Size consistency of a 2-RDM bound: one C–F σ bond and two unpaired electrons of the triplet F[C]F with its C–F3 bond stretched to 1.55 Å, far from two N–H σ bonds of aniline with its N–H8 and N–H9 bonds stretched to 2.15 Å

A. The triplet CF₂ (SMILES F[C]F, with its heavy atoms numbered from the left), with its C–F3 bond stretched from 1.32 to 1.55 Å. We keep 4 electrons in 4 localized ROHF/6-31G orbitals of the triplet, and freeze the other 20. Filled in the mean field: 1 = σ(C–F3). Half filled: 2 = sp(C), 3 = p(C). Empty: 4 = σ*(C–F3).

B. Aniline (C₆H₇N, SMILES Nc1ccccc1, with its heavy atoms numbered from the left), with its N–H8 and N–H9 bonds stretched from 1.01 to 2.15 Å. We keep 4 electrons in 4 localized RHF/6-31G orbitals, and freeze the other 46. Filled in the mean field: 5 = σ(N–H8), 6 = σ(N–H9). Empty: 7 = σ*(N–H8), 8 = σ*(N–H9).

H = Σ h_pq E_pq + ½ Σ (pq|rs)(E_pq E_rs − δ_qr E_ps), where E_pq = a_p†a_q + b_p†b_q, and a and b annihilate up and down electrons. Our bounds are for this finite model, defined by these rounded integrals, with h_pq = h_qp, (pq|rs) = (qp|rs) = (rs|pq) and all others zero. All energies are in millihartree.
h11 = −2536, h22 = −1922, h33 = −1812, h44 = −1750, h55 = −1360, h66 = −1360, h77 = −1243, h88 = −1243, h12 = −37, h14 = −77, h24 = −89, h56 = −13, h57 = −211, h58 = 9, h67 = 9, h68 = −211, h78 = 31
(11|11) = 755, (11|22) = 437, (11|33) = 445, (11|44) = 620, (22|22) = 611, (22|33) = 536, (22|44) = 493, (33|33) = 611, (33|44) = 512, (44|44) = 610, (55|55) = 425, (55|66) = 287, (55|77) = 444, (55|88) = 305, (66|66) = 425, (66|77) = 305, (66|88) = 444, (77|77) = 486, (77|88) = 331, (88|88) = 486
(12|12) = 60, (13|13) = 29, (14|14) = 161, (23|23) = 69, (24|24) = 69, (34|34) = 32, (56|56) = 10, (57|57) = 180, (58|58) = 10, (67|67) = 10, (68|68) = 180, (78|78) = 14
(11|12) = −77, (11|14) = −80, (11|24) = 103, (22|12) = 60, (22|14) = 56, (22|24) = −42, (33|12) = 54, (33|14) = 98, (33|24) = −24, (44|12) = −22, (44|14) = 10, (44|24) = 33, (55|56) = 3, (55|57) = 14, (55|58) = −9, (55|67) = 7, (55|68) = 102, (55|78) = −12, (66|56) = 3, (66|57) = 102, (66|58) = 7, (66|67) = −9, (66|68) = 14, (66|78) = −12, (77|56) = 3, (77|57) = 24, (77|58) = −10, (77|67) = 5, (77|68) = 120, (77|78) = −16, (88|56) = 3, (88|57) = 120, (88|58) = 5, (88|67) = −10, (88|68) = 24, (88|78) = −16
(12|14) = 78, (12|24) = −31, (13|23) = 33, (13|34) = 24, (14|24) = −46, (23|34) = 14, (56|57) = 14, (56|58) = 8, (56|67) = 8, (56|68) = 14, (56|78) = 8, (57|58) = 1, (57|67) = −8, (57|68) = 66, (57|78) = −13, (58|67) = 8, (58|68) = −8, (58|78) = 10, (67|68) = 1, (67|78) = 10, (68|78) = −13

A and B are so far apart that they don't interact, but we treat them as one system, with one electron added, so N = 9. Does the error of a lower bound add over the two, and how cheaply can we bound the energy E of the lowest doublet to within 1.5, using no density matrix that covers a whole molecule? The variational 2-RDM (two-electron reduced density matrix) lower bound, or bootstrap, is a semidefinite program. Its unknowns are the one- and two-body moments (expectation values), and it minimizes ⟨H⟩ under conditions that the true state meets. The moments that it finds, the minimizer, need not be those of any state. They can be taken real, and averaged over spin rotations, the changes of orbitals' signs that leave H unchanged and a common phase of A's orbitals. For an open shell, averaging over rotations makes the program smaller but the bound weaker. We start with the sum rules ⟨N⟩ = 9, ⟨E_pq N⟩ = 9⟨E_pq⟩ and ⟨S²⟩ = ¾, and with ⟨O†O⟩ ≥ 0 for every O that removes two electrons (the P condition), adds two (Q) or moves one (G). At each step we try further conditions, going on to larger ones, up to a limit, if none gains much. We shortlist them by their results, and from that list keep the cheapest that meets the target, or else the cheapest that gains at least half as much as the best.

For orbital 1, say, α1 = a1†a1, β1 = b1†b1, α1′ = 1 − α1, n1 = E11, m1 = 2 − n1, q1 = n1 − 1, S1 is its spin, and z1, s1 and d1 project on zero, single and double occupation. A configuration lists the number of electrons in each orbital. The upper bound comes from a trial state, here the lowest doublet eigenvector, at −9518.69. Its main configurations, with their weights rounded down, are 22102200 70.0%, 22100220 11.2%, 22102002 11.2%, 22101111 2.1%, 22100022 1.9%, 21112200 0.64%. Numbers are computed in floating point unless they are called proved. Proved bounds are rounded outwards. Unproved energies and gains can be off by 1 in their last digit, as we round them so that they add up. Working uses the printed numbers, an expectation value given without working uses the unrounded moments, and a 0 may be a small number rounded.

The best way to share the electrons is A with 5 electrons and spin ½, at −5902.715, and B with 4 electrons and spin 0, at −3615.971. On each alone, P, Q and G leave gaps of 1.24 and 5.01, which add up to 6.25. H has no terms that link A and B, so equally good minimizers can differ in the moments that do, and a difference or violation there may cost no energy.

Step 1. P, Q and G give −9610.50, which leaves a gap of 91.81. We show a few of the moments, rounded, in units of 10⁻³. We mostly pick ones that differ a lot from the trial state's, or that a test below depends on.
moment | meaning | trial state | minimizer
d7 | σ*(N–H8) of B doubly occupied | 136 | 84
m2 | holes in sp(C) of A | 23 | 181
q3 | excess electrons in p(C) of A | 0 | −277
s3 | p(C) of A singly occupied | 1000 | 708
m2q3 | holes in sp(C) of A times excess electrons in p(C) of A | 0 | 139
E75 | an electron from σ(N–H8) of B to σ*(N–H8) of B | 2 | −28
E75E86 | electrons from σ(N–H8) of B to σ*(N–H8) of B and from σ(N–H9) of B to σ*(N–H9) of B | −94 | −327
Against the trial state, the minimizer changes the terms of H that move no electrons by −98.3. Among the others, it saves most on moving two electrons from σ(N–H8) of B and σ(N–H9) of B to σ*(N–H8) of B and σ*(N–H9) of B (−28.5), then an electron from σ(N–H8) of B to σ*(N–H8) of B (−10.1), then an electron from σ(N–H9) of B to σ*(N–H9) of B (−10.1).

From the trial state to the minimizer, A's mean number of electrons goes 5.0000 → 4.5582, its variance 0.0000 → 0.0041 and its squared spin 0.7500 → 0.6229. A's energy changes by −84.815, and B's by −6.997.

At each step we separately build a bound on each molecule's own energy, and may reserve a numbered test for one of them, even if other kinds of test promise more. To find the other numbered tests, we scan thousands of simple inequalities at the minimizer, and pick a few that it breaks, favouring short ones with a large estimated gain.

(1) X = m1 + m2 − q3 − n4, or 5 less the electrons in molecule A, takes integer values, so X² ≥ X.
⟨X⟩ = ⟨m1 + m2 − q3 − n4⟩ = 26 + 181 − (−277) − 42 = 442
⟨X²⟩ = ⟨1 + m1 + m2 + n4 + 2 z1 + 2 z2 − s3 + 2 d4 + 2 m1m2 − 2 m1q3 − 2 m1n4 − 2 m2q3 − 2 m2n4 + 2 q3n4⟩ = 1000 + 26 + 181 + 42 + 2(11) + 2(25) − 708 + 2(19) + 2(24) − 2(2) − 2(51) − 2(139) − 2(48) + 2(−10) = 199
⟨½X(X − 1)⟩ = ½(199) − ½(442) = −121.5, which is impossible. The trial state gives 0.

(2) X = α3 + β3 + β4 − α2′ − β2′ takes integer values, so X(X − 1) ≥ 0.
⟨½X(X − 1)⟩ = ⟨α2′ + β2′ + α2′β2′ − α2′α3 − β2′α3 − α2′β3 − β2′β3 − α2′β4 − β2′β4 + α3β3 + α3β4 + β3β4⟩ = 90 + 90 + 25 − 79 − 81 − 81 − 79 − 12 − 12 + 8 + 9 + 7 = −115, which is impossible. The trial state gives 7.8.

(3) Let F be the part of H on molecule B.
Diagonalizing it for each number of electrons and spin that can occur there, and rounding down to eighths, shows that F is at least: (0, 0) 0, (1, ½) −1533.625, (2, 0) −2500.625, (2, 1) −2540.25, (3, ½) −3200.875, (3, 3/2) −3132.125, (4, 0) −3616, (4, 1) −3559.625, (4, 2) −3494, (5, ½) −3507.625, (5, 3/2) −3406.375, (6, 0) −3090.125, (6, 1) −3123.125, (7, ½) −2321.875, (8, 0) −934.
With X = n5 + n6 + n7 + n8 − 4, it follows that F ≥ L = −3616 + 108 X. This is a subsystem constraint.
As plain numbers, the minimizer has ⟨F⟩ = −3622.97 and ⟨X⟩ = 0.4418, so ⟨F − L⟩ = −3622.97 + 3616 − 108(0.4418) ≈ −54.68, which is impossible. The trial state gives 0.03.

Erdahl's T1 condition is ⟨O†O + OO†⟩ ≥ 0 for any sum O of products of three annihilators. The three-body terms cancel. T2 is like T1, but for products of a creator followed by two annihilators. Braces limit O to some orbitals. Three sets in braces give the orbitals for each of O's three factors. Doublet or quartet limits O to that spin. We can ask that a few orbitals have a positive reduced density matrix, with only the electron numbers and spins that the other orbitals can complete. Its higher moments are new unknowns, shared with any other condition on those orbitals.
A condition's cost is its number of Lagrange multipliers: one for an equation or inequality, and r(r + 1)/2 for each spin block with r rows, which makes 6304 for P, Q and G. Its least eigenvalue is that of its matrix at the current minimizer, in the moments' units, with a row for each distinct product of operators. Its gain is the rise in the bound when we add it and solve again. A density matrix has a row for each allowed state. Higher moments are chosen to make the least eigenvalue as large as possible, even where kept conditions share them.
We usually include T1 or T2 on one whole molecule, drawn at random. To search for good orbitals for another condition, we estimate the gains of many choices, solve with up to three of the most promising, and list the best. Other candidates may just take the orbitals of a numbered test. In all we solve with 12 conditions, and list 10.
condition | cost | least eigenvalue | gain
(3) alone | 1 | – | 54.11
(1) alone | 1 | – | 70.40
density matrix of {2,3,4} | 105 | −3.9 | 33.77
(2) for every choice of orbitals | 168 | – | 34.00
T1 on {5,6,7,8} | 220 | −50 | 18.85
density matrices of {1,2,4}, {3,6,8} and {3,7,8} | 315 | −4.6 | 5.29
T2 on {5,6,7}†{6,8}{5,7,8} | 681 | −43 | 4.21
quartet T2 on {5,6,7,8}†{2,6,7,8}{5,6,7,8} | 820 | −44 | 1.65
T1 on {1,2,3,6,8} | 875 | −64 | 16.94
T1 on {2,5,6}{3,6,7,8}{3,6,7,8} | 1110 | −71 | 29.62
We keep (1) alone, and the gap falls to 21.41.

Step 2.
moment | meaning | trial state | minimizer
d4 | σ*(C–F3) of A doubly occupied | 13 | 21
q3 | excess electrons in p(C) of A | 0 | −258
s3 | p(C) of A singly occupied | 1000 | 729
S7·S8 | spin correlation of σ*(N–H8) of B and σ*(N–H9) of B | −16 | −68
E75E86 | electrons from σ(N–H8) of B to σ*(N–H8) of B and from σ(N–H9) of B to σ*(N–H9) of B | −94 | −205

A's mean number of electrons goes 5.0000 → 4.6775, its variance 0.0000 → 0.2185 and its squared spin 0.7500 → 0.5408. A's energy changes by −29.90, and B's by +8.49.

(4) The spin of σ*(C–F3) of A can't pair fully with sp(C) of A and p(C) of A at once. They have spin j ≤ 1, and its product with a spin ½ is at least −(j + 1)/2. So S4·(S2 + S3) ≥ −s4.
⟨s4 + S2·S4 + S3·S4⟩ = 7 + (−5) + (−10) = −8, which is impossible. The trial state gives 9. Mixing in 8/17 ≈ 47% of the trial state would repair it, so alone it can close at most that much of the gap.

(5) X = α7 + α8 − α5′ takes integer values, so X(X − 1) ≥ 0.
⟨½X(X − 1)⟩ = ⟨α5′ − α5′α7 − α5′α8 + α7α8⟩ = 141 − 138 − 39 + 0 = −36, which is impossible. The trial state gives 0.

(6) Let F be the part of H on molecule A.
Diagonalizing it for each number of electrons and spin that can occur there shows that F is at least: (0, 0) 0, (1, ½) −2546.875, (2, 0) −4431.875, (2, 1) −4096.5, (3, ½) −5478.625, (3, 3/2) −5050.875, (4, 0) −5964.75, (4, 1) −5934.375, (4, 2) −5397, (5, ½) −5902.75, (5, 3/2) −5677.25, (6, 0) −5273.625, (6, 1) −5154.875, (7, ½) −4001.875, (8, 0) −2121.
With X = n1 + n2 + n3 + n4 − 5 and T = S1 + S2 + S3 + S4, it follows that F ≥ L = −5915.875 + 313 X + 263 X² + 15 T².
As plain numbers, the minimizer has ⟨F⟩ = −5932.62, ⟨X⟩ = −0.3225, ⟨X²⟩ = 0.3225 and ⟨T²⟩ = 0.5408, so ⟨F − L⟩ = −5932.62 + 5915.875 − 313(−0.3225) − 263(0.3225) − 15(0.5408) ≈ −8.73, which is impossible. The trial state gives 1.91. So alone it can close at most 8.73/10.64 ≈ 82% of the gap.

A triangle inequality says that the probabilities of an occupation pattern on three spin orbitals and of its opposite have a nonnegative sum.
We solve with 15 conditions, and list 11.
condition | cost | least eigenvalue | gain
(6) alone | 1 | – | 6.21
(4) alone | 1 | – | 0.28
(5) for every choice of orbitals | 56 | – | 2.15
density matrix of {2,3,4} | 105 | −1.2 | 2.44
T1 on {5,6,7,8} | 220 | −48 | 11.28
density matrices of {1,2,4}, {2,3,4}, {5,6,7} and {5,6,8} | 420 | −3.1 | 11.87
T1 on {6,7,8}{3,5,6,7}{3,5,7,8} | 796 | −61 | 11.28
quartet T2 on {5,6,7,8}†{4,6,7,8}{5,6,7,8} | 820 | −44 | 5.22
all triangle inequalities | 1120 | −60 | 5.12
quartet T2 on {1,5,6,7,8} | 1275 | −44 | 5.22
T2 on {5,6,7,8} | 2380 | −63 | 12.45
We keep T1 on {5,6,7,8}, and the gap falls to 10.13.

Step 3. The unit is now 10⁻⁴.
moment | meaning | trial state | minimizer
d4 | σ*(C–F3) of A doubly occupied | 129 | 193
m5 | holes in σ(N–H8) of B | 2976 | 2768
q3 | excess electrons in p(C) of A | 0 | −1296
s3 | p(C) of A singly occupied | 10000 | 8657
E41² | a pair from σ(C–F3) of A to σ*(C–F3) of A | −1381 | −1866

A's mean number of electrons goes 5.0000 → 4.8290, its variance 0.0000 → 0.1417 and its squared spin 0.7500 → 0.6401. A's energy changes by −19.458, and B's by +9.325.

(7) X = α7 + α8 − α5′ − α6′ takes integer values, so X(X − 1) ≥ 0.
⟨½X(X − 1)⟩ = ⟨α5′ + α6′ + α5′α6′ − α5′α7 − α5′α8 − α6′α7 − α6′α8 + α7α8⟩ = 1384 + 1384 + 242 − 1372 − 348 − 348 − 1372 + 350 = −80, which is impossible. The trial state gives 0.

(8) This tests the amplitude for moving an electron from sp(C) of A to σ*(C–F3) of A with the T2 operators u = b4†a3a4, v = b2†a3a4 and w = b4†a2a3, writing (u,v) for ⟨u†v + vu†⟩.
(u,u) = ⟨α3α4β4′ + α3′α4′β4⟩ = ⟨β4 + α3α4 − α3β4 − α4β4⟩ = 237 + 29 − 82 − 193 = −9, which is already impossible
(v,v) = ⟨β2′α3α4 + β2α3′α4′⟩ = ⟨1 − β2′ − α3 − α4 + β2′α3 + β2′α4 + α3α4⟩ = 10000 − 292 − 4352 − 237 + 162 + 164 + 29 = 5474
(w,w) = ⟨α2α3β4′ + α2′α3′β4⟩ = ⟨α3 − α2′α3 + α2′β4 − α3β4⟩ = 4352 − 146 + 164 − 82 = 4288
(u,v) = ⟨b4†b2 − b4†b2α3 − b4†b2α4⟩ = 446 − 93 − (−63) = 416
(u,w) = ⟨−a4†a2α3 + a4†a2β4⟩ = −352 + (−63) = −415
(v,w) = ⟨a4†b4†b2a2⟩ = −916
For O = 14u − v + w, (O,O) = 196(−9) + 5474 + 4288 − 28(416) + 28(−415) − 2(−916) = −13438, which is impossible. The trial state gives 2108.

The Brillouin conditions are ⟨[H, E_pq]⟩ = 0, which holds in any eigenstate.
We solve with 15 conditions, and list 11.
condition | cost | least eigenvalue | gain
(7) alone | 1 | – | 0.63
(8) with any coefficients | 6 | −68 | 0.86
Brillouin conditions | 28 | – | 0.00
T2 on {2,4}†{3}{2,4} | 46 | −100 | 1.21
T1 on {1,2,3,4} | 220 | −124 | 3.95
T1 on {1,2,3,4,5} | 875 | −124 | 3.95
quartet T2 on {5,6,7}†{3,5,6,7,8}{4,5,6,7,8} | 1035 | −118 | 0.72
all triangle inequalities | 1120 | −22 | 0.27
T2 on {1,2,3,4}†{3,4}{1,2,4} | 1200 | −126 | 3.24
quartet T2 on {1,2,3,4,6} | 1275 | −86 | 2.18
T2 on {5,6,7,8} | 2380 | −162 | 2.06
The last addition has cut the gain of all triangle inequalities from 5.12 to 0.27. We keep T1 on {1,2,3,4}, and the gap falls to 6.18.

Step 4.
moment | meaning | trial state | minimizer
m5 | holes in σ(N–H8) of B | 2976 | 2839
q3 | excess electrons in p(C) of A | 0 | −788
s3 | p(C) of A singly occupied | 10000 | 9176
S5·S6 | spin correlation of σ(N–H8) of B and σ(N–H9) of B | −157 | −81
E75E86 | electrons from σ(N–H8) of B to σ*(N–H8) of B and from σ(N–H9) of B to σ*(N–H9) of B | −944 | −1365
Against the trial state, the minimizer changes the terms of H that move no electrons by +9.3. Among the others, it saves most on moving two electrons from σ(N–H8) of B and σ(N–H9) of B to σ*(N–H8) of B and σ*(N–H9) of B (−5.2), then a pair from σ(C–F3) of A to σ*(C–F3) of A (−3.8), then an electron from σ(N–H8) of B to σ*(N–H8) of B (−3.8).

A's mean number of electrons goes 5.0000 → 4.9039, its variance 0.0000 → 0.0869 and its squared spin 0.7500 → 0.6900. A's energy changes by −10.156, and B's by +3.972.

(9) This tests the amplitude for moving two electrons from σ(N–H9) of B and σ*(N–H8) of B to σ(N–H8) of B and σ*(N–H9) of B with the T2 operators u = b5†a5a7, v = b6†a6a7 and w = b6†a5a8.
(u,u) = ⟨α5β5′α7 + α5′β5α7′⟩ = ⟨α5′ − α5′β5′ − α5′α7 + β5′α7⟩ = 1419 − 1351 − 1404 + 1397 = 61
(v,v) = ⟨α6β6′α7 + α6′β6α7′⟩ = ⟨α6′ − α6′β6′ − α6′α7 + β6′α7⟩ = 1419 − 1351 − 319 + 298 = 47
(w,w) = ⟨α5β6′α8 + α5′β6α8′⟩ = ⟨α5′ − α5′β6′ − α5′α8 + β6′α8⟩ = 1419 − 278 − 319 + 1397 = 2219
(u,v) = ⟨−a5†b6†b5a6⟩ = −54
(u,w) = ⟨−a8†b5†b6a7⟩ = 501
(v,w) = ⟨a5†a8†a7a6⟩ = −480
For O = 3u − 3v − w, (O,O) = 9(61) + 9(47) + 2219 − 18(−54) − 6(501) + 6(−480) = −1723, which is impossible. The trial state gives 334.

We solve with 14 conditions, and list 11.
condition | cost | least eigenvalue | gain
(9) with any coefficients | 6 | −99 | 0.26
Brillouin conditions | 28 | – | 0.00
T2 on {5,6}†{5,6}{7,8} | 172 | −99 | 0.30
quartet T2 on {1,2,3,4} | 300 | −26 | 0.91
T1 on {3,6}{5,6,8}{5,6,7,8} | 396 | −86 | 0.00
density matrices of {1,2,3}, {1,2,4}, {1,3,4} and {2,3,4} | 420 | −2.3 | 3.08
quartet T2 on {5,6,7,8}†{1,6,7,8}{5,6,7,8} | 820 | −119 | 0.64
T1 on {1,2,3,4,5} | 875 | 0 | 0.00
all triangle inequalities | 1120 | 8.8 | 0.00
T2 on {5,6,7}†{6,7,8}{5,6,7,8} | 1206 | −156 | 0.95
T2 on {1,2,3,4} | 2380 | −48 | 2.28
We keep the density matrices of {1,2,3}, {1,2,4}, {1,3,4} and {2,3,4}, and the gap falls to 3.10.

Step 5.
moment | meaning | trial state | minimizer
m6 | holes in σ(N–H9) of B | 2976 | 2846
q3 | excess electrons in p(C) of A | 0 | −765
s3 | p(C) of A singly occupied | 10000 | 9166
S3·S8 | spin correlation of p(C) of A and σ*(N–H9) of B | 0 | 135
E75E86 | electrons from σ(N–H8) of B to σ*(N–H8) of B and from σ(N–H9) of B to σ*(N–H9) of B | −944 | −1364

A's mean number of electrons goes 5.0000 → 4.9124, its variance 0.0000 → 0.0799 and its squared spin 0.7500 → 0.6879. A's energy changes by −6.50, and B's by +3.40.

(10) Let T = S1 + S2 + S3 + S4, the spin of molecule A, and R = S − T. They must couple to spin ½, so T·S = ½(S² + T² − R²) is 0 if T² = 0, and otherwise has these ranges: T² = ¾, −¼ to ¾; T² = 2, −½ to 1; T² = 15/4, −¾ to 5/4; T² = 6, −1 to 3/2. So T² − T·S ≥ 0.
⟨T·R⟩ = ⟨S1·S5 + S1·S6 + S1·S7 + S1·S8 + S2·S5 + S2·S6 + S2·S7 + S2·S8 + S3·S5 + S3·S6 + S3·S7 + S3·S8 + S4·S5 + S4·S6 + S4·S7 + S4·S8⟩ = 1 + 1 + (−10) + (−11) + 2 + 2 + (−14) + (−14) + (−16) + (−16) + 134 + 135 + 1 + 1 + (−12) + (−12) = 172
With T·S = T² + T·R, ⟨T² − T·S⟩ = ⟨−T·R⟩ = −172, which is impossible. The trial state gives 0.

(11) This tests the amplitude for moving two electrons from σ(N–H9) of B and σ*(N–H8) of B to σ(N–H8) of B and σ*(N–H9) of B with the T2 operators u = b6†a6a7 and v = b6†a5a8.
(u,u) = ⟨α6β6′α7 + α6′β6α7′⟩ = ⟨α6′ − α6′β6′ − α6′α7 + β6′α7⟩ = 1423 − 1355 − 311 + 290 = 47
(v,v) = ⟨α5β6′α8 + α5′β6α8′⟩ = ⟨α5′ − α5′β6′ − α5′α8 + β6′α8⟩ = 1423 − 273 − 311 + 1400 = 2239
(u,v) = ⟨a5†a8†a7a6⟩ = −480
For O = 5u + v, (O,O) = 25(47) + 2239 + 10(−480) = −1386, which is impossible. The trial state gives 31.

We solve with 12 conditions, and list 9.
condition | cost | least eigenvalue | gain
(10) alone | 1 | – | 0.23
(11) with any coefficients | 3 | −53 | 0.14
T2 on {6}†{5,6}{7,8} | 46 | −53 | 0.14
T1 on {3,5,6,7} | 220 | −106 | 0.00
quartet T2 on {5,6,7,8} | 300 | −115 | 0.58
density matrices of {1,2,5}, {3,7,8}, {5,6,7} and {5,6,8} | 420 | −8.6 | 0.32
T1 on {3,5,6,7,8} | 875 | −118 | 0.00
T2 on {5,6,7,8}†{6,8}{5,6,7,8} | 1386 | −156 | 1.03
T2 on {1,2,3,4} | 2380 | −10 | 0.26
We keep quartet T2 on {5,6,7,8}, and the gap falls to 2.52.

Step 6.
moment | meaning | trial state | minimizer
q3 | excess electrons in p(C) of A | 0 | −487
s3 | p(C) of A singly occupied | 10000 | 9470
q3n8 | excess electrons in p(C) of A times electrons in σ*(N–H9) of B | 0 | −302
E75 | an electron from σ(N–H8) of B to σ*(N–H8) of B | 16 | −48
E75E86 | electrons from σ(N–H8) of B to σ*(N–H8) of B and from σ(N–H9) of B to σ*(N–H9) of B | −944 | −1362

A's mean number of electrons goes 5.0000 → 4.9433, its variance 0.0000 → 0.0535 and its squared spin 0.7500 → 0.7108. A's energy changes by −4.415, and B's by +1.893.

T2′ extends T2 by letting each of its two squares add its own single annihilators, on any of the same orbitals, to O.
We solve with 14 conditions, and list 9.
condition | cost | least eigenvalue | gain
density matrices of {1,2,5}, {5,6,7} and {5,6,8} | 315 | −0.82 | 0.17
T2 on {5,7}†{5,6}{5,6,7,8} | 355 | −9.5 | 0.01
quartet T2 on {1,2,3,4}†{1,3,4,8}{2,3,4,8} | 820 | −1.6 | 0.01
T1 on {1,2,3,4,5} | 875 | 0 | 0.00
quartet T2 on {1,2,3,4,6} | 1275 | −1.6 | 0.01
density matrices of {3,5,6,7} and {3,5,6,8} | 1888 | −0.41 | 0.36
T2 on {5,6,7,8} | 2380 | −67 | 0.90
T1 on {1,2,3,4,5,6} | 2695 | 0 | 0.00
T2′ on {5,6,7,8} | 2928 | −111 | 1.47
We keep T2′ on {5,6,7,8}, and the gap falls to 1.05.

In place of our additions, the density matrices of {1,2,3,4} and {5,6,7,8} would treat each molecule exactly, cost 1888 and leave 0.00. Since H conserves A's number of electrons, we could also fix it with further sum rules, and take the least of the bounds for all possible numbers. For those nearest the trial state's, P, Q and G alone then give −9489.08 for 4, −9525.05 for 5 and −8492.93 for 6.

Our six additions cost 4089, and meet the target. Leaving out each addition in turn would lose 15.03, 0.07, 0.01, 2.62, 0.00 and 1.47. So quartet T2 on {5,6,7,8}, the costliest that the target can spare, could now be dropped, which would save 300 and leave a gap of 1.05. For comparison, P, Q and G would leave 50.24 with all of T1 at a cost of 15792, or 77.68 with all of T2′ at a cost of 164856.

For the member of the multiplet with Sz = S, which S₊ annihilates, instead of the average over rotations, P, Q and G alone would cost 18200 and leave an energy gap of 84.73.

For the conditions that we kept, the Lagrange multipliers write H as a constant plus terms with nonnegative expectation values (a sum-of-squares certificate, too long to print). Rounding them and the trial state, checking in exact arithmetic and rounding the result outwards proves −9519.74 ≤ E ≤ −9518.68.
Evaluating the certificate in the trial state shows where the remaining gap is, rounded so as to add up: 0.08 in Q, 0.39 in G, 0.02 in T1 on {5,6,7,8}, 0.23 in the density matrices of {1,2,3}, {1,2,4}, {1,3,4} and {2,3,4} and 0.33 in T2′ on {5,6,7,8}. The other conditions have under 0.01 each.